Boundary terms in a cluster bound for the ionic Hubbard model on the square bilayer at n = 5/4

Spin-½ electrons move on an infinite two-dimensional lattice with sites A, B, C and D in each cell. Each cell's bonds, with the far end's cell offset in brackets, are of two types:
  α: A–C, B–D, C–A(1,0), D–B(1,0), C–A(0,1), D–B(0,1), C–A(1,1), D–B(1,1), with t = 1
  β (between the layers): A–B, C–D, with t = 0.5
Each site has five bonds.

  H = −Σ_bonds t T_ij + Σ_sites [U d_i + ε n_i],

with T_ij = Σ_σ (c†_iσ c_jσ + h.c.), n_i = n_i↑ + n_i↓ and d_i = n_i↑ n_i↓. Here U = 6; ε = −0.5 on A and D; ε = 0.5 on B and C. There are n = 5/4 electrons per site, or 5 per cell, and e is the ground-state energy per site.

Take the cluster A00 C00 D00 A01 C01 A11, with sites numbered 1 to 6 in that order. Sites are named by position, so B10 is site B of cell (1,0). Which equalities between the means of equivalent operators raise its lower bound on e most, starting from equal weights?

Bounds are rounded outwards (lower ones down, upper ones up). Gaps and percentages come from the printed numbers.

Averaging a ground state over the lattice's symmetries keeps its energy and gives equivalent terms equal means. The equivalent sites are A ~ D and B ~ C. So if a cluster operator h has the same total coefficient, for each type of term, as one cell of H − μ Σ n_i, then 4e − 5μ = ⟨h⟩, which is at least the lowest level λ of h over all sectors of particle number and Sᶻ. Each bound has its own best μ, and a cluster's means refer to a mixture of the lowest states of h with the right density. The cluster has the bonds α 12 24 26 45 56, β 23. Equal weights give
  h = −1.6(T_12 + T_24 + T_26 + T_45 + T_56) − T_23 + 3(d_1 + d_3 + d_4 + d_6) + 6(d_2 + d_5) − 0.25(n_1 + n_3 + n_4 + n_6) + 0.5(n_2 + n_5) − μ[0.5(n_1 + n_3 + n_4 + n_6) + (n_2 + n_5)],
and e ≥ −0.2815 at μ ≈ 4.52. The largest sector has 400 states. Some of the means that should agree are (uncertified)
  d_1 0.324, d_3 0.412, d_4 0.500, d_6 0.500;
  n_1 1.270, n_3 1.396, n_4 1.465, n_6 1.465;
  n_2 1.093, n_5 1.109;
  T_12 1.249, T_24 0.672, T_26 0.672, T_45 1.117, T_56 1.117.

Upper bounds come from trial states. Uncorrelated sites, filled at random so as to minimize just the on-site terms, have energy 1.375. A Hartree–Fock state (local spins up to 0.33, hardly any net spin) gives e ≤ 0.6008. Separate strips holding 4/5 of the bonds, in matrix-product states of bond dimension 120, give e ≤ 0.6007. A gap is the distance from a lower bound to 0.6007, relative to the energy 1.375 − 0.6007 = 0.7743 gained over the uncorrelated sites.

If operators F and G are equivalent in the lattice, a multiple of F − G may be added to h, and the best one forces ⟨F⟩ = ⟨G⟩. We write S_i for the spin at i and X_ij = Σ_σ (c†_iσ c_jσ + h.c.) n_i,−σ. For the five types of operator whose means disagree most, among simple ones on up to three orbitals, imposing just the most violated relation gives
  n_3 T_14 − n_3 T_46, with mean 1.427: e ≥ −0.2349;
  n_6 T_34 − n_4 T_13, with mean 1.319: e ≥ −0.2315;
  n_6 T_14 − n_1 T_46, with mean 1.313: e ≥ −0.2282;
  n_1 T_36 − n_6 T_13, with mean 1.255: e ≥ −0.2308;
  n_2 T_14 − n_5 T_46, with mean 1.161: e ≥ −0.2375.
Each step below makes such trials and keeps the best, reoptimizing all coefficients. An arrow is a translation, and ~ another symmetry.
step | F | G | their sites | ⟨F⟩, ⟨G⟩ before | both after | lower bound | its rise as a share of the starting gap
1 | n_6 T_14 | n_1 T_46 | A11 A00 A01 ~ A00 A01 A11 | −0.014, −1.327 | −0.733 | −0.2282 | 6.0%
2 | n_3 T_12 | n_3 T_26 | D00 A00 C00 ~ D00 C00 A11 | 1.830, 0.617 | 1.286 | −0.1773 | 5.8%
3 | T_34 | T_13 | D00 A01 ~ A00 D00 | 0.269, −0.554 | −0.054 | −0.1607 | 1.9%
4 | n_3 d_4 | n_1 d_3 | D00 A01 ~ A00 D00 | 0.592, 0.331 | 0.515 | −0.1509 | 1.1%
5 | n_4 S_2·S_6 | n_4 S_5·S_6 | A01 C00 A11 ~ A01 C01 A11 | −0.154, −0.329 | −0.170 | −0.1459 | 0.6%
6 | X_13 | X_36 | A00 D00 ~ D00 A11 | 0.082, −0.333 | −0.086 | −0.1422 | 0.4%
7 | X_12 | X_42 | A00 C00 ~ A01 C00 | 0.739, 0.567 | 0.650 | −0.1382 | 0.5%
8 | n_3 | n_1 | D00 ~ A00 | 1.458, 1.254 | 1.360 | −0.1331 | 0.6%
9 | n_1 T_24 | n_4 T_26 | A00 C00 A01 ~ A01 C00 A11 | 1.378, 1.188 | 1.269 | −0.1304 | 0.3%

Steps 1, 2, 3, 4, 5, 6, 7 and 9 bring in operators that h did not contain. Rounded to three decimals, the final certificate, at μ = 5.058, adds to h
  0.203(n_6 T_14 − n_1 T_46) + 0.034(n_3 T_12 − n_3 T_26) + 0.177(T_34 − T_13) + 0.412(n_3 d_4 − n_1 d_3) + 0.349(n_4 S_2·S_6 − n_4 S_5·S_6) + 0.02(X_13 − X_36) + 0.376(X_12 − X_42) + 0.3(n_3 − n_1) + 0.117(n_1 T_24 − n_4 T_26).
With 0, 1, 2, … electrons the lowest levels are about 0.00, −7.29, −13.85, −18.09, −21.58, −23.65, −25.58, −25.811, −25.812, −25.65, −24.74, −21.05, −16.46. The proved minimum gives e ≥ [−25.8117 + 5.058 × 5]/4 ≥ −0.1305. A separate certificate, not shown, has less rounded coefficients, and its own minimum over all particle numbers gives −0.1304.

Optimizing the weights of H's terms imposes 12 relations and gives −0.1751. Whole families, with P_ij = c†_i↑ c†_i↓ c_j↓ c_j↑ + h.c., Y_ij = Σ_σ (c†_iσ c_jσ + h.c.)(n_i,−σ − n_j,−σ)², S_ij = ½ c†_i σ c_j + h.c. (σ being the Pauli matrices) and R_kij = c†_k↑ c†_k↓ (c_i↓ c_j↑ + c_j↓ c_i↑) + h.c., add to that:
family | more relations | lower bound | share of that gap closed
+ n_k T_ij | 27 | −0.0878 | 11%
+ S_k·S_ij | 27 | −0.0924 | 11%
+ d_k T_ij | 27 | −0.0942 | 10%
+ T_ij | 3 | −0.0956 | 10%
+ X_ij | 18 | −0.0959 | 10%
+ R_kij | 27 | −0.1067 | 8.8%
+ d_k S_i·S_j | 27 | −0.1147 | 7.8%
+ Y_ij | 7 | −0.1154 | 7.7%
+ n_k S_i·S_j | 27 | −0.1160 | 7.6%
+ S_i·S_j | 7 | −0.1476 | 3.5%
+ P_ij | 7 | −0.1511 | 3.1%
+ n_k n_i n_j | 7 | −0.1557 | 2.5%
+ n_i d_j | 18 | −0.1565 | 2.4%
+ n_i n_j | 7 | −0.1588 | 2.1%
+ d_i d_j | 7 | −0.1618 | 1.7%
+ the families on up to two orbitals together | 74 | −0.0703 | 14%
The first eight families' largest mismatches at the optimized weights are n_4 T_36 0.017 against n_4 T_13 −1.452; S_1·S_23 0.228 against S_4·S_23 0.004; d_4 T_36 0.005 against d_4 T_13 −0.479; T_36 0.016 against T_13 −1.002; X_36 0.033 against X_13 −0.804; R_326 −0.007 against R_312 −0.190; d_3 S_1·S_4 0.018 against d_3 S_4·S_6 −0.066; Y_34 −0.011 against Y_13 −0.380.
The last row took 7 s from a warm start, and the nine chosen relations reach 72% of its gain over their starting point.

The gap 0.6710 of the best bound splits among the terms of H by the difference of their uncertified means:
term | coefficient per site | mean in the bound | in the best trial state | part of the gap
d_i on B and C | 3 | 0.2399 | 0.1976 | −0.127
T_ij on α bonds | −2 | 0.8523 | 0.5003 | 0.704
T_ij on β bonds | −0.25 | 0.7792 | 0.3868 | 0.098
Three smaller terms, not listed, make up −0.004.

Result: −0.0703 ≤ e ≤ 0.6007, a gap of 87%. The lower bound comes from adding the families on up to two orbitals together, by a separate certificate that is not shown.